Do 6fπ and 6hπ cross in SH¹⁶⁺?

An electron in ℝ³ has H = −½Δ − 16/r_A − 1/r_B in atomic units, with A and B fixed R apart. In ξ = (r_A+r_B)/R and η = (r_B−r_A)/R, the level 6fπ has axial angular momentum m = 1, 2 nodes in ξ and 2 nodes in η, and 6hπ has m = 1, no node in ξ and 4 nodes in η (the names are those of the united atom). Are their energies E(R) ever equal?

Bounds are rounded outwards (lower ones down, upper ones up). The column "apart by at least" and the percentage come from the printed bounds.

6fπ starts from charge 17's 6f as −289/72 − 0.1019R². 4pπ, 5dπ and 6fπ never cross, so at large R they end at −8 (n = 4 on A), −128/25 (n = 5 on A) and −32/9 (n = 6 on A), 6fπ with parabolic numbers n₁ = 2, n₂ = 2. There it is about −32/9 − 1/R.
6hπ starts from charge 17's 6h as −289/72 − 0.02994R². 2pπ, 3dπ, 4fπ, 5gπ and 6hπ never cross, so at large R they end at −32 (n = 2 on A), −128/9 (n = 3 on A), −8 (n = 4 on A), −128/25 (n = 5 on A) and −32/9 (n = 6 on A), 6hπ with parabolic numbers n₁ = 0, n₂ = 4. There it is about −32/9 − 1/R − 9/(4R²).
These series put 6fπ lower at small R and 6hπ lower at large R.

With E = −2p²/R², 2r_Ar_B(H−E) is the sum of X = −∂(ξ²−1)∂ + 1/(ξ²−1) + p²(ξ²−1) − 17Rξ on ξ > 1 and Y = −∂(1−η²)∂ + 1/(1−η²) + p²(1−η²) − 15Rη on |η| < 1. 6fπ pairs X's third eigenvalue α with Y's third β, and 6hπ the lowest with the fifth. As α + β grows with p and vanishes at the level, a level is above a trial energy exactly when its α + β > 0 there. On Laguerre and Legendre series, X and Y are diagonal plus a sum of squares. Dropping the squares beyond a cut gives exact floors under α and β, and zeroing the coefficients beyond it gives ceilings.
At R = 0.7 and p = 0.994, 6fπ has α ≤ −13.35 and β ≤ 13.32, so α + β ≤ −0.03; 6hπ has α ≥ −30.90 and β ≥ 30.92, so α + β ≥ 0.02. So 6fπ < −2(0.994/0.7)² < 6hπ.
At R = 1 and p = 1.42, 6fπ has α ≥ −14.33 and β ≥ 14.35, so α + β ≥ 0.02; 6hπ has α ≤ −31.99 and β ≤ 31.90, so α + β ≤ −0.09. So 6hπ < −2(1.42/1)² < 6fπ.
Hence they cross between 0.7 and 1. At 1, cuts at N Laguerre and L Legendre terms give:
N | L | 6hπ | 6fπ | apart by at least | time
4 | 6 | [−4.41, −3.96] | [−4.44, −3.85] | overlap | 6 ms
5 | 8 | [−4.0495, −4.0446] | [−4.0281, −4.0258] | 0.0165 | 7 ms
6 | 10 | [−4.0450, −4.0449] | [−4.0279, −4.0277] | 0.017 | 8 ms

Bisecting [0.7, 1], with cuts that enclose each level to 1/30 of their difference before rounding:
R | 6fπ | 6hπ | lower | N, L (each the larger of the two levels')
0.8 | [−4.0399, −4.0398] | [−4.0337, −4.0334] | 6fπ | 6, 9
0.9 | [−4.0354, −4.0352] | [−4.0390, −4.0389] | 6hπ | 6, 9
0.85 | [−4.0380, −4.0379] | [−4.0362, −4.0361] | 6fπ | 6, 9
0.88 | [−4.0365, −4.0364] | [−4.0378, −4.0377] | 6hπ | 7, 10
0.86 | [−4.03752, −4.03749] | [−4.03669, −4.03668] | 6fπ | 7, 10
0.87 | [−4.03699, −4.03698] | [−4.03724, −4.03723] | 6hπ | 7, 10
0.865 | [−4.03725, −4.03724] | [−4.03697, −4.03695] | 6fπ | 7, 10
0.868 | [−4.037094, −4.037093] | [−4.037124, −4.037123] | 6hπ | 8, 11
0.866 | [−4.03720, −4.03719] | [−4.03702, −4.03701] | 6fπ | 7, 10
A crossing lies in [0.866, 0.868], a range of 0.23%. The product RE falls as R grows, by the virial theorem, so the energy there is between 0.868×(−4.0371)/0.866 ≥ −4.047 and 0.866×(−4.0371)/0.868 ≤ −4.027, using long cuts for 6fπ's floor at 0.868 and its ceiling at 0.866.

There, uncertified, 6fπ has kinetic energy 3.992, ⟨ξ⟩ = 3.13 and ⟨η⟩ = −0.09 in its eigenfunctions of X and Y, and 6hπ has 4.085, 4.45 and −0.10, so the slopes differ by 0.093/0.866 ≈ 0.11. Both have m = 1, yet the non-crossing rule fails, because α is a further conserved quantity: about −13.9 for 6fπ and −31.4 for 6hπ.

Since RE falls, on a stretch [x, y] the difference 6fπ − 6hπ is at least (y × 6fπ's floor at y − x × 6hπ's ceiling at x)/y:
on [1.919, 2], (1.919×4.12 − 2×3.92)/2 ≥ 0.0331;
on [1.847, 1.919], (1.847×4.11 − 1.919×3.93)/1.919 ≥ 0.0257;
on [1.783, 1.847], (1.783×4.11 − 1.847×3.93)/1.847 ≥ 0.0375;
on [1.725, 1.783], (1.725×4.1 − 1.783×3.94)/1.783 ≥ 0.0266;
on [1.673, 1.725], (1.673×4.1 − 1.725×3.95)/1.725 ≥ 0.0264;
on [1.626, 1.673], (1.626×4.09 − 1.673×3.95)/1.673 ≥ 0.0250;
on [1.583, 1.626], (1.583×4.09 − 1.626×3.96)/1.626 ≥ 0.0218;
on [1, 1.0033], (1×4.044 − 1.0033×4.028)/1.0033 ≥ 0.00269.
With 47 more such stretches, not shown, that excludes a crossing from 1 to 2.